Thermal correlation of the spin-½ XY ferromagnet on the two-sided comb at T = 5

The infinite two-sided comb has sites A, B and C in each cell (x). The bonds are A–A(1), A–B, A–C and their translates, where a bare letter means cell 0. Each site has Pauli matrices X, Y, Z, and H is the sum of −XᵢXⱼ − YᵢYⱼ over bonds. Bound ⟨X₁X₂⟩, where spin 1 is on A and spin 2 is on A(1), in any equilibrium state at temperature T = 5 that has all of H's symmetries.

Bounds are rounded outwards (lower ones down, upper ones up), unless marked "about". Gaps come from the printed numbers.

In equilibrium no local operator a can lower the free energy, which gives the energy–entropy balance ⟨a†[H,a]⟩/T ≥ ⟨a†a⟩ ln(⟨a†a⟩/⟨aa†⟩). The right side is convex, and so at least its tangent (1 + t)⟨a†a⟩ − c⟨aa†⟩ whenever c ≥ eᵗ.

Number the nearby sites 3 = A(−1), 4 = B, 5 = C, 6 = A(2), 7 = B(1), 8 = C(1). Then [H, X₁] = 2iZ₁Y₂ + 2iZ₁Y₃ + 2iZ₁Y₄ + 2iZ₁Y₅ and [H, Z₁] = 2iY₁X₂ + 2iY₁X₃ − 2iX₁Y₂ − 2iX₁Y₃ + 2iY₁X₄ − 2iX₁Y₄ + 2iY₁X₅ − 2iX₁Y₅, and so on. Symmetry, with complex conjugation, reduces the averages needed below to m₁ = ⟨X₁X₂⟩, m₂ = ⟨Z₁Z₂⟩, m₃ = ⟨X₁X₄⟩, m₄ = ⟨X₂X₃⟩, m₅ = ⟨X₂X₄⟩, m₆ = ⟨Z₁Z₄⟩ and m₇ = ⟨Z₂Z₄⟩. Each inequality is scaled to whole numbers.

For a lower bound:
a = Z₂ − iX₁Y₂ + iY₁X₂ − Z₁ has ⟨a†a⟩ = 4 − 8m₁ − 4m₂, ⟨aa†⟩ = 4 + 8m₁ − 4m₂ and ⟨a†[H,a]⟩ = −16 + 48m₁ + 16m₂ + 32m₃ − 16m₄ − 32m₅, and with t = 1, c = 11/4 gives −1 + 238m₁ + m₂ + 32m₃ − 16m₄ − 32m₅ ≥ 0.
The positive operator (1 + X₂X₄)(1 − X₁X₄) gives 1 − m₁ − m₃ + m₅ ≥ 0.
The positive operator (1 + X₂X₃)(1 + X₁X₃) gives 1 + 2m₁ + m₄ ≥ 0.
Added with weights 1, 30, 15, these make 44 + 238m₁ + m₂ + 2m₃ − m₄ − 2m₅ ≥ 0. As no m exceeds 1 in size, m₁ ≥ −25/119, about −0.210.

For an upper bound:
a = X₂ + X₁ + iY₁Z₂ + iZ₁Y₂ has ⟨a†a⟩ = 4 + 8m₁ − 4m₂, ⟨aa†⟩ = 4 + 4m₂ and ⟨a†[H,a]⟩ = 8 + 32m₁ − 8m₂ + 32m₃ + 16m₄ + 32m₅, and with t = 3/2, c = 9/2 gives 12 − 17m₁ + 33m₂ + 8m₃ + 4m₄ + 8m₅ ≥ 0.
a = Z₂ + iX₁Y₂ − iY₁X₂ − Z₁ has ⟨a†a⟩ = 4 + 8m₁ − 4m₂, ⟨aa†⟩ = 4 − 8m₁ − 4m₂ and ⟨a†[H,a]⟩ = 16 + 48m₁ − 16m₂ + 32m₃ + 16m₄ + 32m₅, and with t = 2, c = 15/2 gives 53 − 186m₁ − 53m₂ + 16m₃ + 8m₄ + 16m₅ ≥ 0.
The positive operator (1 + Z₂Z₄)(1 + Z₁Z₄) gives 1 + m₂ + m₆ + m₇ ≥ 0.
The positive operator (1 − X₂X₄)(1 − Y₂Y₄) gives 1 − 2m₅ − m₇ ≥ 0.
The positive operator (1 − X₁X₄)(1 − Y₁Y₄) gives 1 − 2m₃ − m₆ ≥ 0.
Added with weights 5, 4, 48, 48, 48, these make 416 − 829m₁ + m₂ + 8m₃ + 52m₄ + 8m₅ ≥ 0. As no m exceeds 1 in size, m₁ ≤ 485/829, about 0.585.

Imposing this for every a on k connected sites, at 12 equally spaced t up to ±1.375, with stationarity and positive density matrices on k + 1 sites, is a semidefinite program. Gaps are relative to a 14-site cluster's uncertified 0.18.
k | shapes of k sites | unknown averages | m₁ ≥ | m₁ ≤ | gap | time
1 | 2 | 4 | −1.000 | 1.000 | 1111% | 0.2 s
2 | 2 | 10 | 0.015 | 0.410 | 219% | 0.1 s
3 | 3 | 72 | 0.074 | 0.317 | 135% | 1 s

At k = 3, the range is [−0.708, 0.708] without the balance inequalities, [0.037, 0.701] with only the negative t, [0.063, 0.318] with only the positive t, and [0.071, 0.333] with four t up to ±1.125. Leaving out stationarity gives [0.073, 0.320]. At other temperatures, with the t spaced to suit, it is [0.042, 0.058] at T = 20, [0.067, 0.132] at T = 10, [0.017, 0.617] at T = 5/2 and [−0.011, 0.695] at T = 5/4.